Six-state clock model on the stuffed kagome lattice, with J₁, J₁′, J₂ and J₂′

The infinite stuffed kagome lattice consists of the integer points (x, y), of type A where x and y are both even and B elsewhere, with metric R² = x² + xy + y². Each site has an angle φ that is a multiple of 60°, and H = Σ 2J cos(φᵢ − φⱼ), counting each pair once, with couplings labelled by symmetry class.

class | R² | example | pairs per site
1 | 1 | (0,0) to (1,0), A–B | 3/2
1′ | 1 | (1,0) to (0,1), B–B | 3/2
2 | 3 | (0,0) to (1,1), A–B | 3/2
2′ | 3 | (−1,0) to (0,1), B–B | 3/2

Bound the ground-state energy per site, E₀, for (J₁, J₁′, J₂, J₂′) = (−20, −13, 19, 19), (3, −1, 1, 2), (−4, 4, 1, −1) and (4, 1, −1, −1).

With spatial averages C = ⟨2cos(φᵢ − φⱼ)⟩, the energy per site is E = (3/2)J₁C₁ + (3/2)J₁′C₁′ + (3/2)J₂C₂ + (3/2)J₂′C₂′. An inequality that holds in every state of a small cluster can be averaged over all the cluster's symmetry images. That makes it a linear constraint on these moments in any configuration, periodic or not. Below, a, b, c, … are the values on a cluster's sites, in order, and brackets give the classes of their pairs. Each step adds a constraint that the last optimum violates, and minimizes E again. The steps were picked from a wider search, with the final certificate known.

For (−20, −13, 19, 19), E = −30C₁ − (39/2)C₁′ + (57/2)C₂ + (57/2)C₂′. Term by term, E ≥ −213 at the moments (C₁, C₁′, C₂, C₂′) = (2, 2, −2, −2).
On the centred triangle a (2,−1), b (0,0), c (1,0), d (1,1) [bc in class 1; ac, cd in 1′; ab, bd in 2; ad in 2′], with [ab] for 2cos(a − b), 3[ab] − 2[ac] + 2[ad] − 3[bc] + 3[bd] − 2[cd] ≥ −10 in all 6⁴ states, so L₁ = 10 − 3C₁ − 4C₁′ + 6C₂ + 2C₂′ ≥ 0. It was −20 at the last optimum; now linear programming gives E ≥ −118 at (2, 2, 4/3, −2).
On the centred triangle a (1,−1), b (−1,0), c (0,0), d (0,1) [ac, bc, cd in 1; ab, ad, bd in 2′], 2[ab] − [ac] + 2[ad] − [bc] + 2[bd] − [cd] ≥ −6 in all 6⁴ states, so L₂ = 2 − C₁ + 2C₂′ ≥ 0. It was −4; now E ≥ −80 at (2, 2, 2/3, 0).
On the sites of L₂, 2[ab] − 3[ac] + 2[ad] − 3[bc] + 2[bd] − 3[cd] ≥ −10 in all 6⁴ states, so L₃ = 10 − 9C₁ + 6C₂′ ≥ 0. It was −8; now E ≥ −215/3 at (2/3, 2, 2/9, −2/3).
On the sites of L₁, [ab] − 2[ac] + 2[ad] − [bc] + [bd] − 2[cd] ≥ −6 in all 6⁴ states, so L₄ = 6 − C₁ − 4C₁′ + 2C₂ + 2C₂′ ≥ 0. It was −32/9; now E ≥ −71 at (2/3, 2/3, −2/3, −2/3).
The certificate is E + 71 = (75/16)L₁ + (99/16)L₂ + (17/16)L₃ + (3/16)L₄, in which no term is negative. From above, a search of periodic cells suggests φ = 240° where y ≡ 0, 3 mod 4; otherwise φ = 60° (8-site cell). Per cell 2cos(φᵢ − φⱼ) sums to 8 over 12, 8 over 12, −8 over 12 and −8 over 12 pairs, which matches the optimum, so E₀ = −71.
Relative to the ordering energy (a uniformly random configuration’s energy minus this one’s), 71, the gap went 200%, 66%, 13%, 0.94%, 0, and dropping one constraint reopens it to 35% (L₁), 15% (L₂), 12% (L₃) or 0.94% (L₄). For general couplings the multipliers are (3J₁′ + 6J₂)/16 on L₁, (12J₁ + 9J₁′ + 6J₂ + 18J₂′)/16 on L₂, (−4J₁ − J₁′ − 2J₂ − 2J₂′)/16 on L₃ and (−9J₁′ − 6J₂)/16 on L₄. Varying J₁′ alone, the proof holds for −24 ≤ J₁′ ≤ −38/3.

For (3, −1, 1, 2), E = (9/2)C₁ − (3/2)C₁′ + (3/2)C₂ + 3C₂′. With L₁ to L₄, E ≥ −18 at (−2, 0, −2, −2).
On (−1,0), (0,0), (0,1) [ab, bc in 1; ac in 2′], 3[ab] + 2[ac] + 3[bc] ≥ −8 in all 6³ states, so L₅ = 4 + 3C₁ + C₂′ ≥ 0. It was −4; now E ≥ −75/7 at (−6/7, 2/7, −10/7, −10/7).
On (2,0), (0,1), (1,2) [ab, ac in 2; bc in 2′], 3[ab] + 3[ac] + 2[bc] ≥ −8 in all 6³ states, so L₆ = 4 + 3C₂ + C₂′ ≥ 0. It was −12/7; now E ≥ −72/7 at (−6/7, 4/7, −6/7, −10/7).
On (1,−1), (−1,0), (0,1) [all pairs in class 2′], [ab] + [ac] + [bc] ≥ −3 in all 6³ states, so L₇ = 1 + C₂′ ≥ 0. It was −3/7; now E ≥ −81/8 at (−1, 3/4, −1, −1).
On the sites of L₂, 2[ab] + 5[ac] + 2[ad] + 5[bc] + 2[bd] + 5[cd] ≥ −18 in all 6⁴ states, so L₈ = 6 + 5C₁ + 2C₂′ ≥ 0. It was −1; now E ≥ −183/20 at (−4/5, 7/10, −1, −1).
On the sites of L₁, 2[ab] − [ac] + 2[ad] − [bc] + 2[bd] − [cd] ≥ −6 in all 6⁴ states, so L₉ = 6 − C₁ − 2C₁′ + 4C₂ + 2C₂′ ≥ 0. It was −3/5; now E ≥ −9 at (−2, 2, −2, 2).
The certificate is E + 9 = (1/4)L₄ + L₈ + (1/4)L₉. Take φ = 120° on type A and φ = 300° on type B. Per cell 2cos(φᵢ − φⱼ) sums to −12 over 6, 12 over 6, −12 over 6 and 12 over 6 pairs, which matches the optimum, so E₀ = −9.
Relative to the ordering energy, 9, the gap went 100%, 19%, 14%, 13%, 1.7%, 0, and dropping one constraint reopens it to 10% (L₄), 11% (L₈) or 1.7% (L₉). For general couplings the multipliers are (6J₁ − 8J₁′ + 5J₂ − 15J₂′)/4 on L₄, (6J₁ − 6J₁′ + 6J₂ − 15J₂′)/2 on L₆, (J₁′ − J₂ + 3J₂′)/4 on L₈ and (13J₁′ + 30J₂′ − 12J₁ − 10J₂)/4 on L₉. Varying J₁′ alone, the proof holds for −14/13 ≤ J₁′ ≤ −1. Above −1 the structure is beaten by φ = 240° at (0,1), (1,1); φ = 180° at (1,0), (1,2); φ = 120° at (0,3), (1,3); otherwise φ = 0°, with periods (2,0), (−2,4) (8-site cell), with moments (−4/3, 4/3, −4/3, 1/3).

For (−4, 4, 1, −1), E = −6C₁ + 6C₁′ + (3/2)C₂ − (3/2)C₂′. With L₁ to L₉, E ≥ −30 at (2, −2, −2, 2).
On (0,0), (1,0), (0,1) [ab, ac in 1; bc in 1′], −3[ab] − 3[ac] + 2[bc] ≥ −8 in all 6³ states, so L₁₀ = 4 − 3C₁ + C₁′ ≥ 0. It was −4; now E ≥ −22 at (2/3, −2, −2, 2).
On (1,0), (0,1), (1,1) [all pairs in class 1′], [ab] + [ac] + [bc] ≥ −3 in all 6³ states, so L₁₁ = 1 + C₁′ ≥ 0. It was −1; now E ≥ −18 at (1, −1, −2, 2).
The certificate is E + 18 = 2L₁₀ + 4L₁₁ + (3/2)(2 + C₂) + (3/2)(2 − C₂′). Take φ = 240° at (0,0); φ = 120° at (2,0); φ = 0° at (0,2); φ = 300° at (0,1), (3,1), (1,2); φ = 180° at (1,0), (2,1), (1,3); otherwise φ = 60°, with periods (2,2), (−2,4) (12-site √3×√3 cell). Per cell 2cos(φᵢ − φⱼ) sums to 18 over 18, −18 over 18, −36 over 18 and 36 over 18 pairs, which matches the optimum, so E₀ = −18.
Relative to the ordering energy, 18, the gap went 67%, 22%, 0, and dropping one constraint reopens it to 33% (L₁₀) or 22% (L₁₁). The simpler choice of φ = 240° at (0,1), (0,3); φ = 180° at (0,0), (1,0); φ = 60° at (1,1), (1,3); otherwise φ = 0°, with periods (2,0), (−2,4) (8-site cell) has moments (2/3, −2/3, −2/3, −2/3), so the certificate's nonzero terms are L₁₀ = 4/3, L₁₁ = 1/3, 2 + C₂ = 4/3 and 2 − C₂′ = 8/3, and it lies 2·(4/3) + 4·(1/3) + (3/2)·(4/3) + (3/2)·(8/3) = 10 above the lower bound.

For (4, 1, −1, −1), E = 6C₁ + (3/2)C₁′ − (3/2)C₂ − (3/2)C₂′. With L₁ to L₁₁, E ≥ −39/2 at (−2, −1, 2, 2).
On the sites of L₁₀, 3[ab] + 3[ac] + 2[bc] ≥ −8 in all 6³ states, so L₁₂ = 4 + 3C₁ + C₁′ ≥ 0. It was −3; now E ≥ −15 at (−2, 2, 2, 2).
On (0,0), (1,0), (1,1) [ab in 1; bc in 1′; ac in 2], [ab] − 2[ac] − [bc] ≥ −4 in all 6³ states, so L₁₃ = 4 + C₁ − C₁′ − 2C₂ ≥ 0. It was −4; now E ≥ −27/2 at (−1, −1, 2, 2).
The certificate is E + 27/2 = (15/8)L₁₂ + (3/8)L₁₃ + (3/4)(2 − C₂) + (3/2)(2 − C₂′). Take φ = 300° where x − y ≡ 0 mod 3; φ = 180° for 1; otherwise φ = 60° (12-site √3×√3 cell). Per cell 2cos(φᵢ − φⱼ) sums to −18 over 18, −18 over 18, 36 over 18 and 36 over 18 pairs, which matches the optimum, so E₀ = −27/2.
Relative to the ordering energy, 27/2, the gap went 44%, 11%, 0, and dropping one constraint reopens it to 39% (L₁₂) or 11% (L₁₃). As C₁′ = −1 + (1/4)L₁₂ − (3/4)L₁₃ + (3/2)(2 − C₂), any configuration within ε of E₀ has −1 − 2ε ≤ C₁′ ≤ −1 + 2ε.

The searches whose results were kept took 0.3 s.